A lower bound worked in full for PNS, (4e, 4o)

The model geometry is linear, with these bond lengths in Å: P–N 1.52; N–S 1.56. H is the Coulomb Hamiltonian of 4 electrons in the 4 natural orbitals of a ¹A₁ CASSCF/cc-pVDZ solution, with 17 inner orbitals (11 a₁, 3 b₁, 3 b₂) kept full.

Orbitals (C2v labels; main atomic weights):
1 (b₁), 2 (b₂): π(P–N); P 3p 48%, N 2p 47%
3 (b₁), 4 (b₂): π*(P–N, N–S); P 3p 50%, N 2p 37%

With E_pq = Σ_σ a†_pσ a_qσ, and leaving out the constant energy of the nuclei and inner orbitals, H = Σ h_pq E_pq + ½ Σ (pq|rs)(E_pq E_rs − δ_qr E_ps). The integrals below, rounded to whole millihartrees (mEh), define this finite model, whose lower bounds say nothing about the continuum. Those not related to them by permutation symmetry are zero.
h₁₁ = −1658, h₂₂ = −1658, h₃₃ = −1353, h₄₄ = −1353, h₁₃ = −145, h₂₄ = −145
(11|11) = 429, (22|22) = 429, (33|33) = 422, (44|44) = 422, (11|22) = 395, (11|33) = 415, (11|44) = 385, (22|33) = 385, (22|44) = 415, (33|44) = 390
(12|12) = 17, (13|13) = 130, (14|14) = 12, (23|23) = 12, (24|24) = 130, (34|34) = 16
(11|13) = 51, (11|24) = 48, (12|14) = 1, (12|23) = 1, (12|34) = 15, (13|22) = 48, (13|24) = 105, (13|33) = 58, (13|44) = 54, (14|23) = 12, (14|34) = 2, (22|24) = 51, (23|34) = 2, (24|33) = 54, (24|44) = 58

Enclose its lowest singlet energy E by a trial state and a certificate short enough to check.

Energy bounds are rounded outwards (lower ones down, upper ones up), and floors on eigenvalues and the certificate's constant are rounded down. Gaps come from the printed energies.

The determinant Φ with occupations |2200⟩ has E₀ = 2h₁₁ + 2h₂₂ + (11|11) + (22|22) + 4(11|22) − 2(12|12) = −4228. These orthogonal functions have its spin:
E₃₁E₄₂Φ, with squared norm 4 and coupling to Φ 4(13|24) − 2(14|23) = 396
E₃₁²Φ/2, with coupling to Φ (13|13) = 130, lies −2h₁₁ + 2h₃₃ − (11|11) + (33|33) − 4(11|22) + 4(22|33) + 2(12|12) − 2(23|23) = 573 above it
E₄₂²Φ/2, with coupling to Φ (24|24) = 130
E₃₁²E₄₂²Φ/4, with coupling to Φ 0
On Φ and these, H − E₀ has the lower triangle [0; 396, 3290; 130, 390, 573; 130, 390, 0, 573; 0, 396, 130, 130, 1188]. The coefficients 1, −0.08, −0.16, −0.16, 0.06 give E ≤ −4228 − 80.7152/1.0804 ≤ −4302.70. Full CI, which is numerically exact, gives E ≤ −4305.082, so the correlation energy E₀ − E is 77.082 mEh.

On 4 electrons, H is a sum over pairs of K = (h + h′)/3 + v, where h and h′ act on the pair's two electrons and v is their repulsion. A singlet has on average 3 singlet and 3 triplet pairs. Each costs at least K's lowest eigenvalue for its spin (the D condition). The normalized pair 11 has 2×(−1658)/3 + 429 = −676.3, and 12 has (−1658 − 1658)/3 + 395 ± 17. Here are K's blocks, as rounded lower triangles, each with a floor on its eigenvalues that was proved by exact elimination.
Singlet 11, 13, 22, 24, 33, 44: [−676.3; 3.8, −458.7; 17.0, 1.4, −676.3; 1.4, 27.0, 3.8, −458.7; 130.0, 13.7, 12.0, 2.8, −480.0; 12.0, 2.8, 130.0, 13.7, 16.0, −480.0] ≥ −748.6
Singlet 12, 14, 23, 34: [−693.3; 0.7, −606.7; 0.7, 120.0, −606.7; 117.0, 7.7, 7.7, −496.0] ≥ −747.8
Triplet 12, 14, 23, 34: [−727.3; −1.3, −630.7; 1.3, −90.0, −630.7; 93.0, 3.7, −3.7, −528.0] ≥ −764.1
Triplet 13, 24: [−718.7; 3.0, −718.7] ≥ −721.7
So E ≥ −3×748.6 − 3×764.1 = −4538.1, a gap of 302% of the correlation energy.

Holes give the Q condition. The full shell has the Fock elements F₁₁ = −1658 + 429 + 2×395 − 17 + 2×415 − 130 + 2×385 − 12 = 1002, F₂₂ = −1658 + 429 + 2×395 − 17 + 2×385 − 12 + 2×415 − 130 = 1002, F₃₃ = −1353 + 422 + 2×415 − 130 + 2×385 − 12 + 2×390 − 16 = 1291, F₄₄ = −1353 + 422 + 2×385 − 12 + 2×415 − 130 + 2×390 − 16 = 1291, F₁₃ = 165 and F₂₄ = 165, and the energy tr(h + F) = −1436. Its 4 holes have −F for h and the same repulsion, and form 3 singlet and 3 triplet pairs.
Singlet 11, 13, 22, 24, 33, 44: [−239.0; −5.7, −219.3; 17.0, 1.4, −239.0; 1.4, 27.0, −5.7, −219.3; 130.0, 4.2, 12.0, 2.8, −438.7; 12.0, 2.8, 130.0, 4.2, 16.0, −438.7] ≥ −509.7
Singlet 12, 14, 23, 34: [−256.0; −6.0, −367.3; −6.0, 120.0, −367.3; 117.0, 1.0, 1.0, −454.7] ≥ −509.0
Triplet 12, 14, 23, 34: [−290.0; −8.0, −391.3; 8.0, −90.0, −391.3; 93.0, −3.0, 3.0, −486.7] ≥ −523.8
Triplet 13, 24: [−479.3; 3.0, −479.3] ≥ −482.4
So E ≥ −1436 − 3×509.7 − 3×523.8 = −4536.5, a gap of 300%.

Subtracting squares first does better. Let γ_pq = ⟨E_pq⟩ and Γ_pq,rs = Σ_στ ⟨a†_pσ a†_qτ a_sτ a_rσ⟩ = Γ_qp,sr = Γ_rs,pq in a real state, so that ⟨H⟩ = Σ h_pq γ_pq + ½ Σ (pr|qs) Γ_pq,rs. ‖B‖² is ⟨B†B⟩ summed over any spin components, P†_pq = a†_p↑a†_q↓ + a†_q↑a†_p↓ (one term if p = q), and σ_pq = a†_p σ a_q with Pauli's matrices.
s₁ = ‖E₂₄ + 0.6E₁₃ + 0.28E₃₁ + 0.27E₄₂‖² = 0.0784γ₁₁ + 0.0729γ₂₂ + 0.36γ₃₃ + γ₄₄ + 0.4384Γ₁₃,₃₁ + 1.0729Γ₂₄,₄₂ + 0.336Γ₁₁,₃₃ + 0.884Γ₁₂,₃₄ + 1.3512Γ₁₄,₃₂ + 0.54Γ₂₂,₄₄
s₂ = ‖E₁₃ + 0.18E₄₂ + 0.16E₃₁ − 0.02E₂₂‖² = 0.0256γ₁₁ + 0.0328γ₂₂ + γ₃₃ + 1.0256Γ₁₃,₃₁ + 0.0004Γ₂₂,₂₂ + 0.0324Γ₂₄,₄₂ + 0.32Γ₁₁,₃₃ − 0.0464Γ₁₂,₃₂ + 0.36Γ₁₂,₃₄ + 0.0576Γ₁₄,₃₂ − 0.0072Γ₂₂,₂₄
s₃ = ‖P†₁₁ + 0.98P†₂₂ + 0.19P†₃₃ + 0.19P†₄₄‖² = 2.0326 − γ₁₁ − 0.9604γ₂₂ − 0.0361γ₃₃ − 0.0361γ₄₄ + 0.5Γ₁₁,₁₁ + 0.4802Γ₂₂,₂₂ + 0.01805Γ₃₃,₃₃ + 0.01805Γ₄₄,₄₄ + 0.98Γ₁₁,₂₂ + 0.19Γ₁₁,₃₃ + 0.19Γ₁₁,₄₄ + 0.1862Γ₂₂,₃₃ + 0.1862Γ₂₂,₄₄ + 0.0361Γ₃₃,₄₄
s₄ = ‖σ₁₃ + σ₂₄ − 0.26σ₃₁ − 0.26σ₄₂‖² = 0.2028γ₁₁ + 0.2028γ₂₂ + 3γ₃₃ + 3γ₄₄ − 2.1352Γ₁₃,₁₃ − 1.0676Γ₁₃,₃₁ − 2.1352Γ₂₄,₂₄ − 1.0676Γ₂₄,₄₂ + 1.56Γ₁₁,₃₃ + 1.04Γ₁₂,₃₄ + 2.08Γ₁₂,₄₃ − 4.2704Γ₁₄,₂₃ − 2.1352Γ₁₄,₃₂ + 1.56Γ₂₂,₄₄
s₅ = ‖E₂₁ − E₁₂ + 0.86E₄₃ − 0.84E₃₄‖² = γ₁₁ + γ₂₂ + 0.7396γ₃₃ + 0.7056γ₄₄ + 2Γ₁₂,₂₁ + 1.4452Γ₃₄,₄₃ − 2Γ₁₁,₂₂ − 3.4Γ₁₃,₂₄ + 3.4Γ₁₄,₂₃ − 1.4448Γ₃₃,₄₄
s₆ = ‖E₁₄ + E₂₃ + 0.02E₂₁‖² = 0.0004γ₁₁ + γ₃₃ + γ₄₄ + 0.04γ₁₃ + 0.0004Γ₁₂,₂₁ + Γ₁₄,₄₁ + Γ₂₃,₃₂ + 0.04Γ₁₁,₂₄ + 0.04Γ₁₂,₂₃ + 2Γ₁₃,₄₂
s₇ = ‖E₁₂ + 0.99E₂₁ + 0.87E₃₄ + 0.87E₄₃‖² = 0.9801γ₁₁ + γ₂₂ + 0.7569γ₃₃ + 0.7569γ₄₄ + 1.9801Γ₁₂,₂₁ + 1.5138Γ₃₄,₄₃ + 1.98Γ₁₁,₂₂ + 3.4626Γ₁₃,₂₄ + 3.4626Γ₁₄,₂₃ + 1.5138Γ₃₃,₄₄
s₈ = ‖P†₂₂ − 0.98P†₁₁ + 0.17P†₄₄ − 0.15P†₃₃‖² = 2.0118 − 0.9604γ₁₁ − γ₂₂ − 0.0225γ₃₃ − 0.0289γ₄₄ + 0.4802Γ₁₁,₁₁ + 0.5Γ₂₂,₂₂ + 0.01125Γ₃₃,₃₃ + 0.01445Γ₄₄,₄₄ − 0.98Γ₁₁,₂₂ + 0.147Γ₁₁,₃₃ − 0.1666Γ₁₁,₄₄ − 0.15Γ₂₂,₃₃ + 0.17Γ₂₂,₄₄ − 0.0255Γ₃₃,₄₄
s₉ = ‖E₁₄ − 0.98E₂₃ − 0.64E₂₁‖² = 0.4096γ₁₁ + 0.9604γ₃₃ + γ₄₄ + 1.2544γ₁₃ + 0.4096Γ₁₂,₂₁ + Γ₁₄,₄₁ + 0.9604Γ₂₃,₃₂ − 1.28Γ₁₁,₂₄ + 1.2544Γ₁₂,₂₃ − 1.96Γ₁₃,₄₂

In ⟨H⟩ − 171s₁ − 111.2s₂ − 41s₃ − 9s₄ − 12s₅ − 31.7s₆ − 4s₇ − 8s₈ − 0.7s₉, these coefficients change:
constant: −2.0326×41 − 2.0118×8 ≥ −99.44
γ₁₁: −1658 − 0.0784×171 − 0.0256×111.2 + 41 − 0.2028×9 − 12 − 0.0004×31.7 − 0.9801×4 + 0.9604×8 − 0.4096×0.7 ≈ −1643.61
γ₂₂: −1658 − 0.0729×171 − 0.0328×111.2 + 0.9604×41 − 0.2028×9 − 12 − 4 + 8 ≈ −1644.56
γ₃₃: −1353 − 0.36×171 − 111.2 + 0.0361×41 − 3×9 − 0.7396×12 − 31.7 − 0.7569×4 + 0.0225×8 − 0.9604×0.7 ≈ −1595.37
γ₄₄: −1353 − 171 + 0.0361×41 − 3×9 − 0.7056×12 − 31.7 − 0.7569×4 + 0.0289×8 − 0.7 ≈ −1593.18
γ₁₃: −290 − 0.04×31.7 − 1.2544×0.7 ≈ −292.15
Γ₁₁,₁₁: 214.5 − 0.5×41 − 0.4802×8 ≈ 190.16
Γ₁₂,₂₁: 17 − 2×12 − 0.0004×31.7 − 1.9801×4 − 0.4096×0.7 ≈ −15.22
Γ₁₃,₁₃: 415 + 2.1352×9 ≈ 434.22
Γ₁₃,₃₁: 130 − 0.4384×171 − 1.0256×111.2 + 1.0676×9 ≈ −49.4
Γ₁₄,₄₁: 12 − 31.7 − 0.7 = −20.4
Γ₂₂,₂₂: 214.5 − 0.0004×111.2 − 0.4802×41 − 0.5×8 ≈ 190.77
Γ₂₃,₃₂: 12 − 31.7 − 0.9604×0.7 ≈ −20.37
Γ₂₄,₂₄: 415 + 2.1352×9 ≈ 434.22
Γ₂₄,₄₂: 130 − 1.0729×171 − 0.0324×111.2 + 1.0676×9 ≈ −47.46
Γ₃₃,₃₃: 211 − 0.01805×41 − 0.01125×8 ≈ 210.17
Γ₃₄,₄₃: 16 − 1.4452×12 − 1.5138×4 ≈ −7.4
Γ₄₄,₄₄: 211 − 0.01805×41 − 0.01445×8 ≈ 210.14
Γ₁₁,₂₂: 17 − 0.98×41 + 2×12 − 1.98×4 + 0.98×8 = 0.74
Γ₁₁,₂₄: 2 − 0.04×31.7 + 1.28×0.7 ≈ 1.63
Γ₁₁,₃₃: 130 − 0.336×171 − 0.32×111.2 − 0.19×41 − 1.56×9 − 0.147×8 ≈ 13.95
Γ₁₁,₄₄: 12 − 0.19×41 + 0.1666×8 ≈ 5.54
Γ₁₂,₂₃: 2 − 0.04×31.7 − 1.2544×0.7 ≈ −0.15
Γ₁₂,₃₂: 96 + 0.0464×111.2 ≈ 101.16
Γ₁₂,₃₄: 210 − 0.884×171 − 0.36×111.2 − 1.04×9 ≈ 9.44
Γ₁₂,₄₃: 24 − 2.08×9 = 5.28
Γ₁₃,₂₄: 30 + 3.4×12 − 3.4626×4 ≈ 56.95
Γ₁₃,₄₂: 24 − 2×31.7 + 1.96×0.7 ≈ −38.03
Γ₁₄,₂₃: 30 + 4.2704×9 − 3.4×12 − 3.4626×4 ≈ 13.78
Γ₁₄,₃₂: 210 − 1.3512×171 − 0.0576×111.2 + 2.1352×9 ≈ −8.24
Γ₂₂,₂₄: 102 + 0.0072×111.2 ≈ 102.8
Γ₂₂,₃₃: 12 − 0.1862×41 + 0.15×8 ≈ 5.57
Γ₂₂,₄₄: 130 − 0.54×171 − 0.1862×41 − 1.56×9 − 0.17×8 ≈ 14.63
Γ₃₃,₄₄: 16 − 0.0361×41 + 1.4448×12 − 1.5138×4 + 0.0255×8 ≈ 26.01
Sharing each, unrounded, among its equal moments gives new integrals, and a new K.
Singlet 11, 13, 22, 24, 33, 44: [−715.43; 3.27, −694.85; 0.74, 1.41, −714.84; 1.15, 9.46, 4.34, −692.49; 13.95, 13.16, 5.57, 2.83, −643.24; 5.54, 2.83, 14.63, 13.67, 26.01, −641.83] ≥ −718.41
Singlet 12, 14, 23, 34: [−716.28; 0.67, −714.33; 1.82, 2.77, −715.35; 7.36, 7.31, 7.67, −680.25] ≥ −718.44
Triplet 12, 14, 23, 34: [−685.84; −1.33, −673.53; −1.96, 11.01, −674.61; 2.08, 3.31, −3.67, −665.46] ≥ −686.29
Triplet 13, 24: [−596.04; 47.49, −597.57] ≥ −644.31
So E ≥ −99.44 − 3×718.44 − 3×686.29 = −4313.63, a gap of 11%, and with the short trial state −4313.63 ≤ E ≤ −4302.70.

What each square buys, with the weights optimized afresh each time:
square | E ≥ with those up to it | E ≥ with all but it
s₁ | −4365.7 | −4498.7
s₂ | −4352.4 | −4341.1
s₃ | −4334.6 | −4338.1
s₄ | −4321.2 | −4319.8
s₅ | −4318.7 | −4315.9
s₆ | −4314.7 | −4316.2
s₇ | −4313.2 | −4314.7
s₈ | −4312.1 | −4313.2
s₉ | −4312.1 | −4312.1

A semidefinite program over all squares of aa, a†a† and a†a (DQG) certifies −4308.19 (a gap of 4.0%, in 0.03 s). Adding T1 and T2′, the sums of two squares of cubic operators whose three-electron terms cancel, gives −4306.053 (a gap of 1.3%, in 0.07 s).